XY tree of six spins with a uniform cavity mode

With Pauli matrices X, Y, Z, and no cut-off on the quanta, whose energy is the unit,
H = h + a†a + gV(a + a†), g = 0.2,
h = X₁X₂ + Y₁Y₂ + X₂X₃ + Y₂Y₃ + X₃X₄ + Y₃Y₄ + X₃X₅ + Y₃Y₅ + X₃X₆ + Y₃Y₆,
V = X₁ + X₂ + X₃ + X₄ + X₅ + X₆.
Enclose the lowest energy E.

Bounds are rounded outwards (lower ones down, upper ones up). Gaps come from the printed numbers.

h has the lowest level −6.451. With |A|² = A†A, dropping |a + gV|² leaves h − 0.04V² ≥ −6.619, where
V² = 6 + 2(X₁X₂ + X₁X₃ + X₁X₄ + X₁X₅ + X₁X₆ + X₂X₃ + X₂X₄ + X₂X₅ + X₂X₆ + X₃X₄ + X₃X₅ + X₃X₆ + X₄X₅ + X₄X₆ + X₅X₆).
The bound ignores the commutators
C = [h, V] = −2i(Y₁Z₂ + Z₁Y₂ + Y₂Z₃ + Z₂Y₃ + Y₃Z₄ + Z₃Y₄ + Y₃Z₅ + Z₃Y₅ + Y₃Z₆ + Z₃Y₆),
D = [V, C] = −8(Y₁Y₂ − Z₁Z₂ + Y₂Y₃ − Z₂Z₃ + Y₃Y₄ − Z₃Z₄ + Y₃Y₅ − Z₃Z₅ + Y₃Y₆ − Z₃Z₆),
C†C = 40 + 8(X₁X₂ + Y₁Y₃ + Z₁Z₃ + X₂X₃ + Y₂Y₄ + Z₂Z₄ + Y₂Y₅ + Z₂Z₅ + Y₂Y₆ + Z₂Z₆ + X₃X₄ + X₃X₅ + X₃X₆ + Y₄Y₅ + Z₄Z₅ + Y₄Y₆ + Z₄Z₆ + Y₅Y₆ + Z₅Z₆) + 8(Y₁Z₂Y₃Z₄ + Y₁Z₂Z₃Y₄ + Z₁Y₂Y₃Z₄ + Z₁Y₂Z₃Y₄ + Y₁Z₂Y₃Z₅ + Y₁Z₂Z₃Y₅ + Z₁Y₂Y₃Z₅ + Z₁Y₂Z₃Y₅ + Y₁Z₂Y₃Z₆ + Y₁Z₂Z₃Y₆ + Z₁Y₂Y₃Z₆ + Z₁Y₂Z₃Y₆).

Eigenstates have ⟨[H, Va]⟩ = ⟨(C − V)a − gV²⟩ = 0. Adding cg times this and its adjoint turns the square into |a + g(1 − c)V − gcC|², and leaves h − g²[(1 + c²)V² − c(1 − c)D + c²C†C]. Its lowest level, a lower bound on E for any c, is at least −6.606 at c = 0.03, −6.600 at 0.05, −6.592 at 0.1, −6.594 at 0.15 and −6.607 at 0.2 (near the best of eleven values tried, 10 ms in all). For c = 0.1 the operator is
h − 0.0404V² + 0.0036D − 0.0004C†C = −0.2584 + 0.916(X₁X₂ + X₂X₃ + X₃X₄ + X₃X₅ + X₃X₆) + 0.9712(Y₁Y₂ + Y₂Y₃ + Y₃Y₄ + Y₃Y₅ + Y₃Y₆) + 0.0288(Z₁Z₂ + Z₂Z₃ + Z₃Z₄ + Z₃Z₅ + Z₃Z₆) − 0.0808(X₁X₃ + X₁X₄ + X₁X₅ + X₁X₆ + X₂X₄ + X₂X₅ + X₂X₆ + X₄X₅ + X₄X₆ + X₅X₆) − 0.0032(Y₁Y₃ + Z₁Z₃ + Y₂Y₄ + Z₂Z₄ + Y₂Y₅ + Z₂Z₅ + Y₂Y₆ + Z₂Z₆ + Y₄Y₅ + Z₄Z₅ + Y₄Y₆ + Z₄Z₆ + Y₅Y₆ + Z₅Z₆) − 0.0032(Y₁Z₂Y₃Z₄ + Y₁Z₂Z₃Y₄ + Z₁Y₂Y₃Z₄ + Z₁Y₂Z₃Y₄ + Y₁Z₂Y₃Z₅ + Y₁Z₂Z₃Y₅ + Z₁Y₂Y₃Z₅ + Z₁Y₂Z₃Y₅ + Y₁Z₂Y₃Z₆ + Y₁Z₂Z₃Y₆ + Z₁Y₂Y₃Z₆ + Z₁Y₂Z₃Y₆).

The adiabatic bound works with the coordinate q = (a + a†)/2 instead. The zero-point energy of an oscillator of frequency κ gives a†a ≥ (1 − κ²)q² − (1 − κ)/2, and what is left can be minimized at each q. The lowest level of h + 0.4qV is concave in q, so it lies above its chords, and its slope is at most 2.4 in size. At q = 0, ±0.2, …, ±1.4 it is at least −6.452, −6.495, −6.598, −6.726, −6.867, −7.014, −7.164, −7.317. With κ = 0.65 the worst piece is −6.342 − 0.64q + 0.5775q² − 0.175, at q ≈ 0.554, so E ≥ −6.695. A finer and wider grid gives −6.694 at κ = 0.65, and a coherent state at q = 0.2 gives E ≤ −6.454.

Ritz gives −6.5445 with 1 quantum, −6.55335 with 2 and −6.5540197 with 4. From below, E ≥ x if every 64×64 pivot Fₙ = h + n − x − (n + 1)g²VFₙ₊₁⁻¹V is positive, where a completed square shows Fₙ ≥ n/2 for large n. With that and Ritz at 17 quanta, E is in [−6.5540210, −6.5540209] (60 ms). Relative to the shift from h's level (≈ 0.103) the gaps are 63% (square), 37% (commutator) and 136% (adiabatic).

uncertified means | h | V² | D | C†C
lowest level at c = 0 | −6.45 | 4.20 | 11.97 | 35.31
at c = 0.1 | −6.45 | 4.17 | 11.33 | 33.92
Ritz state, with ⟨a†a⟩ ≈ 0.076 | −6.42 | 4.16 | 10.60 | 32.92

As g varies, with the lower bounds on the left:
g | square | commutator (c) | adiabatic (κ) | E | coherent state
0.05 | −6.462 | −6.461 (0.1) | −6.472 (0.96) | [−6.458, −6.457] | −6.451
0.1 | −6.493 | −6.487 (0.1) | −6.521 (0.88) | [−6.477, −6.476] | −6.451
0.15 | −6.546 | −6.531 (0.1) | −6.599 (0.75) | [−6.509, −6.508] | −6.451
0.2 | −6.619 | −6.592 (0.1) | −6.694 (0.65) | [−6.555, −6.554] | −6.454
0.3 | −6.831 | −6.770 (0.1) | −6.935 (0.45) | [−6.695, −6.694] | −6.580
0.4 | −7.139 | −7.024 (0.1) | −7.242 (0.35) | [−6.913, −6.912] | −6.830